Be³⁺ beside a point charge of −3 at a separation of 5, lowest π state: a two-sided bound from Temple's inequality, and the terms that raise the lower bound

An electron moves around two fixed point charges on the z axis: A, of charge 4, at z = −2.5, and B, of charge −3, at z = 2.5. Its distances are a from A and b from B. E is the lowest level with angular momentum 1 about the z axis. In atomic units, without the constant Coulomb energy between A and B,
  H = −∇²/2 + V, with V = 3/b − 4/a.
The task is to bound E from both sides, without a basis set. Proved bounds are rounded outwards at each step, starting from unrounded values. The window and the final percentages come from the printed energies, and a number after “at most” is rounded up.

The configurations are |a − b| ≤ 5 ≤ a + b. Let c = (a² + b² − 25)/(2ab), the cosine of the angle between the directions to A and B. The lowest state is unique and has no nodes beyond those that its symmetry forces, so it is χ times a function of a and b, where χ = x + iy. As ∇²χ = 0, ∇²(χf) = χΔf, where Δf = ∇²f + 2∇χ·∇f/χ. Then
  |∇a|² = 1, |∇b|² = 1, ∇a·∇b = c, Δa = 4/a, Δb = 4/b.

Let E₁ be the next level among states of this form, or the start of their continuum if there is none. On these states (H − E)(H − E₁) ≥ 0, as no level lies between. For a trial state with mean ⟨H⟩ < E₁ and variance σ² = ⟨H²⟩ − ⟨H⟩², that gives
  ⟨H⟩ − σ²/(E₁ − ⟨H⟩) ≤ E ≤ ⟨H⟩ (Temple's inequality).
E₁ may be replaced by a proved lower bound that is still above ⟨H⟩, but not by a variational estimate, which is too high. So first bound E₁ from below.

Leaving out the nonnegative term 3/b can only lower each level. What is left is K = −∇²/2 − 4/a. This is hydrogen-like, with levels −8/n², and among all states with this angular momentum about the axis there is one with n = 2 below those with n = 3. This proves E₁ ≥ −8/9 ≥ −0.889.

So use E₁ ≥ −0.889. Now take ψ = χP exp(−S). For any function g,
  H(χg exp(−S)) = χ(Wg + ∇S·∇g − Δg/2) exp(−S), with W = V + ΔS/2 − |∇S|²/2.
The variance is the mean square of Hψ/ψ − ⟨H⟩, the deviation of the local energy. Each round shows how much of it lies in a few regions, but chooses its term by scanning a fixed list of 18 terms for P and 3 for S. A constant in a denominator is tried at two values, and the better is used. Terms are ranked by the lower bound that they give. The best term, one of the next four, the one with the lowest ⟨H⟩ and a few drawn at random are shortlisted and optimized more thoroughly, and the best of them is kept. A large variational calculation, which is no part of the proof, is done first to set the regions and the constants, to measure gains and to judge when to stop.
The tables below are only computed. Those of the shortlists use unrounded values, and leave out near-ties with the best. For each state that is kept, P is optimized again after S is rounded, and ⟨H⟩ and σ² are enclosed by quadrature with rigorous error bounds.

Start with S = 2.003a − 0.07b and P = 1. The local energy is
  W = 0.006/a + 2.86/b − 2.0084545 + 0.14021c,
so its mean and variance follow from those of its terms, which are shown rounded:
  term | mean | covariances with the terms so far
  1/a | 0.993461 | 0.331056
  1/b | 0.1950256 | 0.0016226, 0.000555460
  c | 0.229681 | −0.044314, −0.0090785, 0.183308
Then ⟨H⟩ ≈ −1.412517 and σ² ≤ 8.60×10⁻⁴. Temple's correction is at most 8.60×10⁻⁴/0.523 ≤ 0.00165, which proves −1.41417 ≤ E ≤ −1.41251.

Round 1. Of four regions, which may overlap, those with the most variance are:
  region | probability | share of σ² | mean deviation there
  a < 0.6 | 9% | 17% | within ±0.0005
  a > 2 | 10% | 48% | −0.005
  c < −0.4 | 10% | 37% | −0.003
With S = αa + βb, some shortlisted terms for P have these values of ∇S·∇g − Δg/2:
  g = b²: −5 + 2βb + 2αbc
  g = (a + b)²: −4(a + b)/a − 4(a + b)/b − 2(1 + c) + 2α(1 + c)(a + b) + 2β(1 + c)(a + b)
  g = 1/(3 + a + b): 2/(a(3 + a + b)²) + 2/(b(3 + a + b)²) − α(1 + c)/(3 + a + b)² − β(1 + c)/(3 + a + b)² − 2(1 + c)/(3 + a + b)³
  g = ab: −2a/b − 2b/a − c + αb + βa + αac + βbc
  g = b(a − b)²: −2a²/b + 10a + 4b²/a − 14b − 2ac + 4bc + 2αab − 2αb² + βa² − 4βab + 3βb² + αa²c − 4αabc + 3αb²c + 2βabc − 2βb²c
  g = 1/(3 + a): 2/(a(3 + a)²) − α/(3 + a)² − βc/(3 + a)² − 1/(3 + a)³
With all the parameters optimized again for each shortlisted term:
  term | its coefficient | ⟨H⟩ | σ² | lower bound
  b² in P | no gain (meaning under about 1% of what is left to gain)
  (a + b)² in P | 0.0079 | −1.4126131 | 6.46×10⁻⁴ | −1.413847
  1/(3 + a + b) in P | 21 | −1.4126532 | 5.93×10⁻⁴ | −1.413786
  ab in P | 0.029 | −1.4128363 | 1.64×10⁻⁴ | −1.413149
  b(a − b)² in P | −0.00087 | −1.4127030 | 3.83×10⁻⁴ | −1.413435
  1/(3 + a) in P | no gain
Keep ab in P. Rounded, S = 2.14a − 0.046b and P = 1 + 0.03ab.
Then ⟨H⟩ ≈ −1.4128389 and σ² ≤ 1.64×10⁻⁴. Temple's correction is at most 1.64×10⁻⁴/0.523 ≤ 3.14×10⁻⁴, which proves −1.413153 ≤ E ≤ −1.412838.

Round 2. Of four regions, which may overlap, those with the most variance are:
  region | probability | share of σ² | mean deviation there
  a < 0.6 | 9% | 10% | −0.001
  a > 2 | 10% | 61% | −0.016
  c < −0.4 | 10% | 23% | 0.005
With S = αa + βb, some shortlisted terms for P have these values of ∇S·∇g − Δg/2:
  g = (a − b)³: −6(a − b)²/a + 6(a − b)²/b + 6(a − b)(c − 1) + 3α(1 − c)(a − b)² + 3β(a − b)²(c − 1)
  g = a: −2/a + α + βc
  g = b: −2/b + β + αc
  g = (a − b)²: −4(a − b)/a + 4(a − b)/b + 2(c − 1) + 2α(1 − c)(a − b) + 2β(a − b)(c − 1)
With all the parameters optimized again for each shortlisted term:
  term | its coefficient | ⟨H⟩ | σ² | lower bound
  (a − b)⁴ in S | 0.000032 | −1.4128538 | 1.39×10⁻⁴ | −1.413119
  (a − b)³ in P | 0.00023 | −1.4128490 | 1.46×10⁻⁴ | −1.413127
  a in P | −0.089 | −1.4129206 | 3.69×10⁻⁵ | −1.412991
  b in P | −0.078 | −1.4129182 | 4.83×10⁻⁵ | −1.413010
  (a − b)² in P | −0.0028 | −1.4128494 | 1.42×10⁻⁴ | −1.413121
Keep a in P. Rounded, S = 2.09a − 0.04b and P = 1 + 0.0365ab − 0.09a.
Then ⟨H⟩ ≈ −1.41291869 and σ² ≤ 3.88×10⁻⁵. Temple's correction is at most 3.88×10⁻⁵/0.523 ≤ 7.42×10⁻⁵, which proves −1.4129929 ≤ E ≤ −1.4129186.

Round 3. Of four regions, which may overlap, those with the most variance are:
  region | probability | share of σ² | mean deviation there
  a < 0.6 | 9% | 7% | −0.0013
  a > 2 | 11% | 57% | 0.005
  c < −0.4 | 9% | 36% | 0.004
With S = αa + βb, some shortlisted terms for P have these values of ∇S·∇g − Δg/2:
  g = 1/(10 + a + b): 2/(a(10 + a + b)²) + 2/(b(10 + a + b)²) − α(1 + c)/(10 + a + b)² − β(1 + c)/(10 + a + b)² − 2(1 + c)/(10 + a + b)³
  g = 1/(10 + b): 2/(b(10 + b)²) − β/(10 + b)² − αc/(10 + b)² − 1/(10 + b)³
With all the parameters optimized again for each shortlisted term:
  term | its coefficient | ⟨H⟩ | σ² | lower bound
  1/(10 + a + b) in P | −5.6 | −1.41293079 | 8.58×10⁻⁶ | −1.4129472
  (a − b)² in S | 0.0041 | −1.41293149 | 1.11×10⁻⁵ | −1.4129527
  b in P | 0.084 | −1.41293203 | 7.50×10⁻⁶ | −1.4129463
  1/(10 + b) in P | −4.9 | −1.41293063 | 9.58×10⁻⁶ | −1.4129489
  b² in P | 0.033 | −1.41292982 | 1.54×10⁻⁵ | −1.4129592
Keep b in P. Rounded, S = 1.927a + 0.013b and P = 1 + 0.0285ab − 0.244a + 0.083b.
Then ⟨H⟩ ≈ −1.41293197 and σ² ≤ 7.56×10⁻⁶. Temple's correction is at most 7.56×10⁻⁶/0.523 ≤ 1.45×10⁻⁵, which proves −1.4129465 ≤ E ≤ −1.4129319.

Round 4. Of four regions, which may overlap, those with the most variance are:
  region | probability | share of σ² | mean deviation there
  a < 0.6 | 9% | 15% | 0.0001
  a > 2 | 11% | 66% | 0.0036
  c < −0.4 | 9% | 17% | −0.0004
With S = αa + βb, some shortlisted terms for P have these values of ∇S·∇g − Δg/2:
  g = a²: −5 + 2αa + 2βac
  g = 1/(3 + b)³: 6/(b(3 + b)⁴) − 3β/(3 + b)⁴ − 3αc/(3 + b)⁴ − 6/(3 + b)⁵
With all the parameters optimized again for each shortlisted term:
  term | its coefficient | ⟨H⟩ | σ² | lower bound
  (a − b)² in P | −0.0035 | −1.41293401 | 4.13×10⁻⁶ | −1.4129419
  (a − b)³ in S | −0.000092 | −1.41293305 | 5.63×10⁻⁶ | −1.4129438
  (a − b)² in S | 0.0016 | −1.41293334 | 5.11×10⁻⁶ | −1.4129431
  (a − b)/(a + b) in P | −0.21 | −1.41293435 | 4.80×10⁻⁶ | −1.4129435
  a² in P | −0.0046 | −1.41293518 | 2.28×10⁻⁶ | −1.4129395
  1/(3 + b)³ in P | 13 | −1.41293262 | 6.59×10⁻⁶ | −1.4129452
Keep a² in P. Rounded, S = 1.99a + 0.01b and P = 1 + 0.0381ab − 0.2016a + 0.073b − 0.0047a².
Then ⟨H⟩ ≈ −1.412935239 and σ² ≤ 2.28×10⁻⁶. Temple's correction is at most 2.28×10⁻⁶/0.523 ≤ 4.36×10⁻⁶, which proves −1.41293960 ≤ E ≤ −1.41293523.
The last table's best bound is within the search's tolerance of the large calculation's E, so stop here.

The window is 4.4×10⁻⁶ wide, at most 3.1×10⁻⁶ of the binding energy below the continuum for this symmetry at 0. The large variational calculation gives E ≈ −1.41293626 and E₁ ≤ −0.425 (computed). So 76% of the window lies below E, and a better bound on E₁ could cut Temple's correction by at most 47%.